Local energies for Rydberg atoms with blockade on a graph of five sites and six bonds

The bonds ⟨ij⟩ are 1–2, 1–3, 2–3, 2–4, 3–4, 4–5. Each atom is 0 or 1 (excited, at energy δ), and bonded atoms are never both excited. Each allowed flip has amplitude −g. Enclose the lowest eigenvalue E₀ for
  (a) g = 1 on sites 2, 3 and 2 elsewhere; δ = −1 on site 1, 4 on site 5 and −6 elsewhere
  (b) g = 3; δ = −4

Bounds are rounded outwards (lower ones down, upper ones up). Percentages come from the rounded numbers as printed.

(a) No off-diagonal element is positive, so by Perron–Frobenius some ground state is nonnegative and has every symmetry. Up to the site permutation (2 3), the amplitudes (with their weights) are ψ₁ on 00000 (1), ψ₂ on 10000 (1), ψ₃ on 01000 (2), ψ₄ on 00010 (1), ψ₅ on 00001 (1), ψ₆ on 10010 (1), ψ₇ on 10001 (1), ψ₈ on 01001 (2). The weight w counts the configurations that share an amplitude. H is symmetric for the squared norm Σ wψ², and ⟨H⟩ = Σ wψ(Hψ)/Σ wψ². On the amplitudes, H acts as
  (Hψ)₁ = −2ψ₂ − 2ψ₃ − 2ψ₄ − 2ψ₅
  (Hψ)₂ = −2ψ₁ − ψ₂ − 2ψ₆ − 2ψ₇
  (Hψ)₃ = −ψ₁ − 6ψ₃ − 2ψ₈
  (Hψ)₄ = −2ψ₁ − 6ψ₄ − 2ψ₆
  (Hψ)₅ = −2ψ₁ + 4ψ₅ − 2ψ₇ − 2ψ₈
  (Hψ)₆ = −2ψ₂ − 2ψ₄ − 7ψ₆
  (Hψ)₇ = −2ψ₂ − 2ψ₅ + 3ψ₇
  (Hψ)₈ = −2ψ₃ − ψ₅ − 2ψ₈
The row sums are −8, −7, −9, −10, −2, −11, −1, −5, so E₀ ≥ −11 (Gershgorin).

For any positive ψ, the lowest level is a weighted average of the entry-by-entry ratios Hψ/ψ, as the overlap of ψ with that nonnegative ground state shows. So the least ratio is a lower bound (Barta), while ⟨H⟩ is an upper bound. ψ = (2, 2, 2, 4, 1, 5, 1, 1) gives Hψ = (−18, −18, −16, −38, −4, −47, −3, −7), with ratios −9, −9, −8, −9.5, −4, −9.4, −3, −7. The least gives E₀ ≥ −19/2 = −9.5, and ⟨H⟩ = (−36 − 36 − 64 − 152 − 4 − 235 − 3 − 14)/(4 + 4 + 8 + 16 + 1 + 25 + 1 + 2) = −544/61 ≤ −8.9180.

ψ = (6, 7, 3, 15, 2, 19, 2, 2) gives Hψ = (−54, −61, −28, −140, −12, −177, −12, −12), with ratios of about −9, −8.71, −9.33, −9.33, −6, −9.32, −6, −6. The least gives E₀ ≥ −28/3 ≥ −9.3334, and ⟨H⟩ = (−324 − 427 − 168 − 2100 − 24 − 3363 − 24 − 48)/(36 + 49 + 18 + 225 + 4 + 361 + 4 + 8) = −6478/705 ≤ −9.1886.

Hence −9.3334 ≤ E₀ ≤ −9.1886, a gap of 6.6% of the trial energy's depth below the best unsymmetrized configuration (at −7). Numerically (uncertified) E₀ ≈ −9.2327, so the lower bound has 70% of the slack.

(b) Now
  (Hψ)₁ = −3ψ₂ − 6ψ₃ − 3ψ₄ − 3ψ₅
  (Hψ)₂ = −3ψ₁ − 4ψ₂ − 3ψ₆ − 3ψ₇
  (Hψ)₃ = −3ψ₁ − 4ψ₃ − 3ψ₈
  (Hψ)₄ = −3ψ₁ − 4ψ₄ − 3ψ₆
  (Hψ)₅ = −3ψ₁ − 4ψ₅ − 3ψ₇ − 6ψ₈
  (Hψ)₆ = −3ψ₂ − 3ψ₄ − 8ψ₆
  (Hψ)₇ = −3ψ₂ − 3ψ₅ − 8ψ₇
  (Hψ)₈ = −3ψ₃ − 3ψ₅ − 8ψ₈
The row sums are −15, −13, −10, −10, −16, −14, −14, −14, so E₀ ≥ −16.

ψ = (3, 3, 2, 2, 4, 3, 4, 3) gives Hψ = (−39, −42, −26, −26, −55, −39, −53, −42), with ratios −13, −14, −13, −13, −13.75, −13, −13.25, −14. The least gives E₀ ≥ −14, and ⟨H⟩ = (−117 − 126 − 104 − 52 − 220 − 117 − 212 − 252)/(9 + 9 + 8 + 4 + 16 + 9 + 16 + 18) = −1200/89 ≤ −13.4831.

ψ = (13, 14, 9, 8, 19, 12, 18, 15) gives Hψ = (−177, −185, −120, −107, −259, −162, −243, −204), with ratios of about −13.62, −13.21, −13.33, −13.375, −13.63, −13.5, −13.5, −13.6. The least gives E₀ ≥ −259/19 ≥ −13.6316, and ⟨H⟩ = (−2301 − 2590 − 2160 − 856 − 4921 − 1944 − 4374 − 6120)/(169 + 196 + 162 + 64 + 361 + 144 + 324 + 450) ≤ −13.5112.

Hence −13.6316 ≤ E₀ ≤ −13.5112, a gap of 2.2% of the trial energy's depth below the best unsymmetrized configuration (at −8). Numerically E₀ ≈ −13.5143, so the lower bound has 97% of the slack.